Casimir bounds for a Heisenberg magnet on a square pyramid

Site i has spin sᵢ and spin vector Sᵢ (ħ = 1). Enclose the lowest eigenvalue E₀ of
  (a) H = S₁·S₂ + 2S₁·S₄ + S₁·S₅ + S₂·S₃ + 2S₂·S₅ + S₃·S₄ + 2S₃·S₅ + 2S₄·S₅, with all spins 1/2
  (b) H = 2S₁·S₂ + 2S₁·S₄ + S₁·S₅ + 2S₂·S₃ + S₂·S₅ + 2S₃·S₄ + S₃·S₅ + S₄·S₅, with spin 2 on sites 1, 2, 3 and 4; 1 on site 5

(a) Giving each term its own lowest eigenvalue, E₀ ≥ −9. Larger blocks can do better, and the addition of angular momenta solves some of them.

If the spins of two groups of sites add up to p ≥ q, the scalar product of their spin vectors is at least −q(p + 1). Allowing stars (a site with some of its neighbours), write H as the sum of the left sides in
  S₁·S₄ ≥ −(1/2)·(3/2) = −3/4
  (1/2)S₁·(S₂ + S₄) ≥ −(1/2)·(1/2)·2 = −1/2
  (1/2)S₂·(S₁ + S₃ + S₅) ≥ −(1/2)·(1/2)·(5/2) = −5/8
  (1/2)S₃·(S₂ + S₄ + S₅) ≥ −5/8
  (1/2)S₄·(S₁ + S₃ + S₅) ≥ −5/8
  (1/2)S₅·(S₂ + S₃ + S₄) ≥ −5/8
  S₅·(S₁ + S₂ + S₃ + S₄) ≥ −(1/2)·3 = −3/2
The shared terms add up: 1 + 1/2 + 1/2 = 2 for S₁·S₄; 1/2 + 1/2 = 1 for S₁·S₂, S₂·S₃, S₃·S₄; 1/2 + 1/2 + 1 = 2 for S₂·S₅, S₃·S₅, S₄·S₅. So E₀ ≥ −21/4 = −5.25.

Over all pairs of a group with total spin S, Σ Sᵢ·Sⱼ = [S(S+1) − Σ sᵢ(sᵢ+1)]/2. Allowing fully connected groups, write H as the sum of the left sides in
  (2/3)S₁·(S₂ + S₄) ≥ −(2/3)·(1/2)·2 = −2/3
  (2/3)S₄·(S₁ + S₃ + S₅) ≥ −(2/3)·(1/2)·(5/2) = −5/6
  (1/3)S₅·(S₂ + S₃) ≥ −(1/3)·(1/2)·2 = −1/3
  (1/3)S₅·(S₂ + S₃ + S₄) ≥ −(1/3)·(1/2)·(5/2) = −5/12
  (1/3)[S₁·S₂ + S₁·S₅ + S₂·S₅] ≥ (1/3)(3/4 − 3·(3/4))/2 = −1/4
  (2/3)[S₁·S₄ + S₁·S₅ + S₄·S₅] ≥ (2/3)(3/4 − 3·(3/4))/2 = −1/2
  S₂·S₃ + S₂·S₅ + S₃·S₅ ≥ (3/4 − 3·(3/4))/2 = −3/4
  (1/3)[S₃·S₄ + S₃·S₅ + S₄·S₅] ≥ −1/4
Here 2/3 + 1/3 = 1 for S₁·S₂, S₃·S₄; 2/3 + 2/3 + 2/3 = 2 for S₁·S₄; 2/3 + 1/3 + 2/3 + 1/3 = 2 for S₄·S₅; 1/3 + 1/3 + 1/3 + 1 = 2 for S₂·S₅; 1/3 + 1/3 + 1 + 1/3 = 2 for S₃·S₅; 1/3 + 2/3 = 1 for S₁·S₅. So E₀ ≥ −4. Allowing bipartite blocks (two groups with every bond between them) gains nothing.

For an upper bound, take 4a − 2b + c, where a = (1,4)(2,5), b = (1,5)(2,3), c = (1,3)(4,5) are products of singlets (↑↓ − ↓↑)/√2, with the free spin up. Between two of them, Sᵢ·Sⱼ is −3/4 or 3/4 times the overlap if their bonds link i to j in an odd or even number of steps, and otherwise 0. So
  ⟨a|H|a⟩ = (3/4)(−2 − 2) = −3
  ⟨a|b⟩ = 1/4, ⟨a|H|b⟩ = (3/16)(1 − 2 − 1 − 1 − 2 + 1 + 2 + 2) = 0
  ⟨a|c⟩ = 1/4, ⟨a|H|c⟩ = (3/16)(−1 − 2 + 1 + 1 − 2 + 1 − 2 − 2) = −9/8
  ⟨b|H|b⟩ = (3/4)(−1 − 1) = −3/2
  ⟨b|c⟩ = 1/4, ⟨b|H|c⟩ = (3/16)(1 + 2 − 1 − 1 − 2 − 1 + 2 − 2) = −3/8
  ⟨c|H|c⟩ = (3/4)(−2) = −3/2
and ⟨H⟩ = [16·(−3) + 8·(−9/8) + 4·(−3/2) − 4·(−3/8) − 3/2]/[16 − 16·(1/4) + 8·(1/4) + 4 − 4·(1/4) + 1] = −7/2 = −3.5.

Hence −4 ≤ E₀ ≤ −3.5, a gap of 14% of the trial energy's depth below the spectrum's mean (at 0). Numerically (uncertified) E₀ ≈ −3.5000, so the lower bound has all of the slack.

(b) Term by term, E₀ ≥ −60.

Allowing stars, write H as the sum of the left sides in
  S₁·(S₂ + S₄ + S₅) ≥ −2·6 = −12
  S₂·(S₁ + S₃ + S₅) ≥ −12
  S₃·(S₂ + S₄ + S₅) ≥ −12
  S₄·(S₁ + S₃ + S₅) ≥ −12
Here 1 + 1 = 2 for S₁·S₂, S₁·S₄, S₂·S₃, S₃·S₄. So E₀ ≥ −48.

Allowing fully connected groups, write H as the sum of the left sides in
  (3/2)S₂·(S₁ + S₃) ≥ −(3/2)·2·5 = −15
  (3/2)S₄·(S₁ + S₃) ≥ −15
  (1/2)[S₁·S₂ + S₁·S₅ + S₂·S₅] ≥ (1/2)(0 − 2·6 − 2)/2 = −7/2
  (1/2)[S₁·S₄ + S₁·S₅ + S₄·S₅] ≥ −7/2
  (1/2)[S₂·S₃ + S₂·S₅ + S₃·S₅] ≥ −7/2
  (1/2)[S₃·S₄ + S₃·S₅ + S₄·S₅] ≥ −7/2
Here 3/2 + 1/2 = 2 for S₁·S₂, S₂·S₃, S₁·S₄, S₃·S₄; 1/2 + 1/2 = 1 for S₁·S₅, S₂·S₅, S₄·S₅, S₃·S₅. So E₀ ≥ −44. Allowing bipartite blocks gains nothing.

For an upper bound, take the state with
  S₂ + S₄ (spin 4) and S₁ + S₃ (spin 4) coupled to spin 0, with scalar product −20
  S₅ᶻ = 1
In a group of sites at its largest spin p, Sᵢ acts as sᵢ/p times the group's spin, and an inner bond gives sᵢsⱼ. A bond between separate factors of the state gives ⟨Sᵢᶻ⟩⟨Sⱼᶻ⟩. This gives ⟨H⟩ = 2·(−5) + 2·(−5) + 2·(−5) + 2·(−5) = −40.

Hence −44 ≤ E₀ ≤ −40, a gap of 10% of the trial energy's depth below the spectrum's mean (at 0). Numerically E₀ ≈ −40.0000, so the lower bound has all of the slack.